Cutting a C₂₂H₁₄ cation with one pentagon, three hexagons and one heptagon into fragments: lower bounds in the Hubbard model

The neutral parent is C₂₂H₁₄, with the SMILES C1=CC2=CC=CC3=CC4=C(C=C3C2=C1)C1=CC=CC=C1C=C4. Its 22 carbons, numbered in that order, have one π orbital each, and the 26 bonds are 1–2–…–14, 15–16–…–22, 1–14, 3–13, 7–12, 9–22, 10–15 and 15–20. The Hamiltonian is H = −t Σ hᵢⱼ + U Σ nᵢ↑nᵢ↓, where hᵢⱼ = Σσ (c†ᵢσ cⱼσ + h.c.) hops along a bond. Here t = 1 and U = 3, so energies are in units of t.

We bound E₀, the lowest energy of this finite lattice model with 21 π electrons, using interacting pieces of at most seven atoms.

Bounds are rounded outwards (lower ones down, upper ones up), unless marked “about”. Gaps and percentages come from the printed numbers.

From above, the best determinant found gives −15.748 and a matrix-product state of bond dimension 300 gives E₀ ≤ −18.232, with a hopping energy of −27.0. For a lower bound, put xᵢ = nᵢ − 1 and qᵢ = xᵢ²/2. Since Σxᵢ = −1, the on-site terms equal 3Σqᵢ − 1.5, and any multiple μ(Σxᵢ + 1) can be subtracted. If H is cut into pieces, E₀ is at least the sum of their lowest eigenvalues, each taken over all electron numbers N and spins S (Anderson's bound).

Start with the stars (an atom and its neighbours). Each term is shared equally among those of the 22 pieces that contain it. Here μ = −0.6, which leaves a constant of −0.9. Like pieces share a row.

piece | how many | N, S | energy ≥
−0.5(h₁₂ + h₂₃) + q₁ + q₂ + 0.75q₃ + 0.2(x₁ + x₂) + 0.15x₃ | 8 | 3, 1/2 | −0.940
−0.5(h₁₂ + h₁,₁₄) + q₁ + q₂ + q₁₄ + 0.2(x₁ + x₂ + x₁₄) | 4 | 3, 1/2 | −0.911
−0.5(h₂₃ + h₃₄ + h₃,₁₃) + q₂ + q₄ + 0.75(q₃ + q₁₃) + 0.2(x₂ + x₄) + 0.15(x₃ + x₁₃) | 4 | 4, 1 | −1.244
−0.5(h₃,₁₃ + h₁₂,₁₃ + h₁₃,₁₄) + 0.75(q₃ + q₁₂ + q₁₃) + q₁₄ + 0.15(x₃ + x₁₂ + x₁₃) + 0.2x₁₄ | 4 | 4, 1 | −1.267
−0.5(h₇₈ + h₈₉) + 0.75(q₇ + q₉) + q₈ + 0.15(x₇ + x₉) + 0.2x₈ | 2 | 3, 1/2 | −0.968

So E₀ ≥ −0.9 − 8×0.940 − 4×0.911 − 4×1.244 − 4×1.267 − 2×0.968 = −24.044. The pieces' ground states disagree: ⟨h₁₃,₁₄⟩ is 1.04 in {3, 12, 13, 14} but 1.37 in {1, 13, 14} (the trial state has 0.80), and ⟨q₁₀⟩ is 0.103 in {10, 15, 16, 20} but 0.202 in {9, 10, 11, 15} (the trial state has 0.169). Moving a little of a term to the piece where it contributes the higher energy raises the sum.

The next table tunes the shares, then adds a free-electron piece that spans the whole graph (its minimum is −Σ|one-electron levels|), and then lets overlapping pieces trade terms Sᵢ·Sⱼ, xᵢxⱼ and longer hops that cancel in the sum. Each entry has its own tuned μ.

pieces | how many | atoms in each | equal | tuned | free piece | trades | gap/hopping energy | seconds
bonds | 26 | 2 | −37.56 | −37.33 | −26.89 | −26.89 | 32% | 6.5
stars | 22 | 3–4 | −23.85 | −22.04 | −22.01 | −21.68 | 13% | 12
connected triples | 38 | 3 | −26.36 | −25.10 | −23.53 | −23.09 | 18% | 19
pentagons, hexagons and heptagons | 5 | 5–7 | −22.34 | −22.02 | −21.31 | −21.09 | 11% | 75
connected sets of four | 64 | 4 | −26.35 | −21.58 | −21.57 | −20.70 | 9.1% | 210
bonds with all their neighbours | 26 | 4–6 | −23.64 | −21.20 | −21.18 | −19.91 | 6.2% | 110

For the bonds with all their neighbours, the three steps remove 45%, 0.4% and 23% of the equal shares' gap. The connected sets of four end above the pentagons, hexagons and heptagons, although the latter have up to seven atoms. Without the free piece, the tuned bonds do worse than simply dropping U, which gives about −30.11.

Here is a whole certificate on the pentagons, hexagons and heptagons, with the shares from the column “free piece” rounded. Here μ = −0.7, which leaves a constant of −0.8. A piece's slack is its mean in the trial state less its bound.

piece | copies | N, S | energy ≥ | slack
−h₁₂ − 0.9h₁,₁₄ − 0.8(h₂₃ + h₁₃,₁₄) − 0.6h₃,₁₃ + 3(q₁ + q₂ + q₁₄) + 1.4q₃ + 1.9q₁₃ + 0.7(x₁ + x₂) + 0.5(x₃ + x₁₃) + 0.6x₁₄ | 1 | 5, 1/2 | −2.640 | 0.295
−0.8h₃₄ − 0.2h₃,₁₃ − 0.9(h₄₅ + h₅₆) − 0.7h₆₇ − 0.4(h₇,₁₂ + h₁₂,₁₃) + 1.6q₃ + 3(q₄ + q₅ + q₆) + 1.8q₇ + 1.7q₁₂ + 1.1q₁₃ + 0.1(x₃ + x₇ + x₁₂ + x₁₃) + 0.7(x₄ + x₅ + x₆) | 1 | 6, 0 | −2.860 | 0.504
−0.7(h₇₈ + h₈₉) − 0.2h₇,₁₂ − 0.3h₉,₁₀ − 0.6h₁₀,₁₁ − 0.5h₁₁,₁₂ + 1.2q₇ + 3(q₈ + q₁₁) + 1.5q₉ + 1.9q₁₀ + 1.3q₁₂ + 0.5(x₇ + x₁₂) + 0.6(x₈ + x₁₁) + 0.3(x₉ + x₁₀) | 1 | 5, 1/2 | −1.975 | 0.552
−0.3(h₉,₁₀ + h₁₀,₁₅ + h₁₅,₂₀) − 0.7(h₉,₂₂ + h₂₀,₂₁) − 0.9h₂₁,₂₂ + 1.5q₉ + 1.1q₁₀ + 1.2q₁₅ + 1.6q₂₀ + 3(q₂₁ + q₂₂) + 0.4(x₉ + x₁₀) + 0.3(x₁₅ + x₂₀) + 0.7(x₂₁ + x₂₂) | 1 | 6, 0 | −2.175 | 0.594
−0.6h₁₅,₁₆ − 0.2h₁₅,₂₀ − 0.9h₁₆,₁₇ − (h₁₇,₁₈ + h₁₈,₁₉) − 0.7h₁₉,₂₀ + 1.8q₁₅ + 3(q₁₆ + q₁₇ + q₁₈ + q₁₉) + 1.4q₂₀ + 0.4(x₁₅ + x₂₀) + 0.7(x₁₆ + x₁₇ + x₁₈ + x₁₉) | 1 | 6, 0 | −3.052 | 0.291
−0.1(h₁,₁₄ + h₄₅ + h₅₆ + h₁₆,₁₇ + h₂₁,₂₂) − 0.2(h₂₃ + h₃₄ + h₃,₁₃ + h₁₃,₁₄) − 0.3(h₆₇ + h₇₈ + h₈₉ + h₉,₂₂ + h₁₉,₂₀ + h₂₀,₂₁) − 0.4(h₇,₁₂ + h₉,₁₀ + h₁₀,₁₁ + h₁₅,₁₆) − 0.7h₁₀,₁₅ − 0.5(h₁₁,₁₂ + h₁₅,₂₀) − 0.6h₁₂,₁₃ + 0.1(x₃ + x₇ + x₈ + x₁₁ + x₁₂ + x₁₃ + x₁₄) | 1 | free | −7.991 | 1.024

So E₀ ≥ −0.8 − 2.640 − 2.860 − 1.975 − 2.175 − 3.052 − 7.991 = −21.493. The slacks add up to 3.260, which is this certificate's gap up to rounding, and 31% of that lies in the free piece. The best entry in the table of all the cuts gives −19.91 ≤ E₀ ≤ −18.232.